Testing eleven moments of five fermion modes

The c are fermion operators, and n = c†c. Does any state have these means?
  (a) ⟨n₂⟩ = 0.3, ⟨n₃⟩ = 0.92, ⟨n₅⟩ = 0.84, ⟨n₁n₃⟩ = 0.38, ⟨n₃n₅⟩ = 0.56, ⟨n₄n₅⟩ = 0.52, ⟨n₂c†₁c₃⟩ = −0.14, ⟨n₂c†₃c₅⟩ = 0.02, ⟨n₂c†₄c₅⟩ = −0.2, ⟨n₃c†₁c₅⟩ = −0.3, ⟨c†₁c†₅c₄c₃⟩ = −0.2
  (b) ⟨n₂⟩ = 0.2, ⟨n₃⟩ = 0.55, ⟨n₅⟩ = 0.2, ⟨n₁n₃⟩ = 0.2, ⟨n₃n₅⟩ = 0.15, ⟨n₄n₅⟩ = 0, ⟨n₂c†₁c₃⟩ = 0.1, ⟨n₂c†₃c₅⟩ = 0.15, ⟨n₂c†₄c₅⟩ = 0, ⟨n₃c†₁c₅⟩ = 0.2, ⟨c†₁c†₅c₄c₃⟩ = −0.2
  (c) ⟨n₂⟩ = 0.76, ⟨n₃⟩ = 0.6, ⟨n₅⟩ = 0.76, ⟨n₁n₃⟩ = 0.2, ⟨n₃n₅⟩ = 0.4, ⟨n₄n₅⟩ = 0.24, ⟨n₂c†₁c₃⟩ = 0.24, ⟨n₂c†₃c₅⟩ = −0.16, ⟨n₂c†₄c₅⟩ = −0.08, ⟨n₃c†₁c₅⟩ = 0.28, ⟨c†₁c†₅c₄c₃⟩ = 0
  (d) ⟨n₂⟩ = 0.46, ⟨n₃⟩ = 0.46, ⟨n₅⟩ = 0.24, ⟨n₁n₃⟩ = 0.16, ⟨n₃n₅⟩ = 0.16, ⟨n₄n₅⟩ = 0, ⟨n₂c†₁c₃⟩ = 0.2, ⟨n₂c†₃c₅⟩ = −0.3, ⟨n₂c†₄c₅⟩ = −0.18, ⟨n₃c†₁c₅⟩ = 0.26, ⟨c†₁c†₅c₄c₃⟩ = −0.14

(a) For A = x₁·c†₁c₃ + x₂·n₂ + x₃·c†₄c₅ + x₄·c†₅c₃ with real x, every state has ⟨A†A⟩ = xᵀMx ≥ 0 (the G condition). Here Mᵢⱼ is the real part of ⟨Oᵢ†Oⱼ⟩, for the operators O in A. The given means are real, so the adjoint of each operator has the same mean:
  M₁₁ = ⟨n₃⟩ − ⟨n₁n₃⟩; M₁₂ = ⟨n₂c†₁c₃⟩; M₁₃ = ⟨c†₁c†₅c₄c₃⟩; M₁₄ = −⟨n₃c†₁c₅⟩
  M₂₂ = ⟨n₂⟩; M₂₃ = ⟨n₂c†₄c₅⟩; M₂₄ = ⟨n₂c†₃c₅⟩
  M₃₃ = ⟨n₅⟩ − ⟨n₄n₅⟩; M₃₄ = 0
  M₄₄ = ⟨n₃⟩ − ⟨n₃n₅⟩
With the given numbers, M = [[0.54, −0.14, −0.2, 0.3], [−0.14, 0.3, −0.2, 0.02], [−0.2, −0.2, 0.32, 0], [0.3, 0.02, 0, 0.36]]. No principal 2 × 2 minor is negative. Completing squares,
  50xᵀMx = (1/4)(−5x₁ − 5x₂ + 8x₃)² + (1/18)(15x₁ + x₂ + 18x₄)² + (1/1188)(99x₁ − 169x₂)² − (4558/297)x₂².

The squared forms are independent, so a negative coefficient makes xᵀMx negative for some x, and no state has these means. For example, A = n₂ + c†₁c₃ + c†₄c₅ − c†₅c₃ demands ⟨n₂⟩ + 2⟨n₃⟩ + ⟨n₅⟩ − ⟨n₁n₃⟩ − ⟨n₃n₅⟩ − ⟨n₄n₅⟩ + 2⟨n₂c†₁c₃⟩ − 2⟨n₂c†₃c₅⟩ + 2⟨n₂c†₄c₅⟩ + 2⟨n₃c†₁c₅⟩ + 2⟨c†₁c†₅c₄c₃⟩ ≥ 0, but 0.3 + 2·0.92 + 0.84 − 0.38 − 0.56 − 0.52 + 2·(−0.14) − 2·0.02 + 2·(−0.2) + 2·(−0.3) + 2·(−0.2) = −0.2.

(b) With the given numbers, M = [[0.35, 0.1, −0.2, −0.2], [0.1, 0.2, 0, 0.15], [−0.2, 0, 0.2, 0], [−0.2, 0.15, 0, 0.4]]. Completing squares,
  20xᵀMx = 4(−x₁ + x₃)² + (1/3)(3x₁ + 2x₂ − 4x₄)² + (1/24)(8x₂ + 17x₄)² − (75/8)x₄².

No state has these means: A = −n₂ + c†₁c₃ + c†₄c₅ + c†₅c₃ demands ⟨n₂⟩ + 2⟨n₃⟩ + ⟨n₅⟩ − ⟨n₁n₃⟩ − ⟨n₃n₅⟩ − ⟨n₄n₅⟩ − 2⟨n₂c†₁c₃⟩ − 2⟨n₂c†₃c₅⟩ − 2⟨n₂c†₄c₅⟩ − 2⟨n₃c†₁c₅⟩ + 2⟨c†₁c†₅c₄c₃⟩ ≥ 0, but 0.2 + 2·0.55 + 0.2 − 0.2 − 0.15 − 2·0.1 − 2·0.15 − 2·0.2 + 2·(−0.2) = −0.15.

(c) With the given numbers, M = [[0.4, 0.24, 0, −0.28], [0.24, 0.76, −0.08, −0.16], [0, −0.08, 0.52, 0], [−0.28, −0.16, 0, 0.2]]. Completing squares,
  25xᵀMx = (1/13)(−2x₂ + 13x₃)² + (1/5)(−7x₁ − 4x₂ + 5x₄)² + (1/5)(x₁ + 2x₂)² + (191/13)x₂².

No square has a negative coefficient, which proves nothing by itself. But the means are those of 2|11100⟩ + |11010⟩ − 2|11001⟩ + |10110⟩ + 2|10011⟩ + 3|01101⟩ + |01011⟩ + |00111⟩ (created in the order of the modes), of squared norm 25.

(d) With the given numbers, M = [[0.3, 0.2, −0.14, −0.26], [0.2, 0.46, −0.18, −0.3], [−0.14, −0.18, 0.24, 0], [−0.26, −0.3, 0, 0.3]]. Completing squares,
  50xᵀMx = (1/12)(−7x₁ − 9x₂ + 12x₃)² + (1/15)(−13x₁ − 15x₂ + 15x₄)² + (1/20)(−33x₁ + 5x₂)² − (274/5)x₁².

No state has these means: A = n₂ + c†₁c₃ + c†₄c₅ + c†₅c₃ demands ⟨n₂⟩ + 2⟨n₃⟩ + ⟨n₅⟩ − ⟨n₁n₃⟩ − ⟨n₃n₅⟩ − ⟨n₄n₅⟩ + 2⟨n₂c†₁c₃⟩ + 2⟨n₂c†₃c₅⟩ + 2⟨n₂c†₄c₅⟩ − 2⟨n₃c†₁c₅⟩ + 2⟨c†₁c†₅c₄c₃⟩ ≥ 0, but 0.46 + 2·0.46 + 0.24 − 0.16 − 0.16 + 2·0.2 + 2·(−0.3) + 2·(−0.18) − 2·0.26 + 2·(−0.14) = −0.06.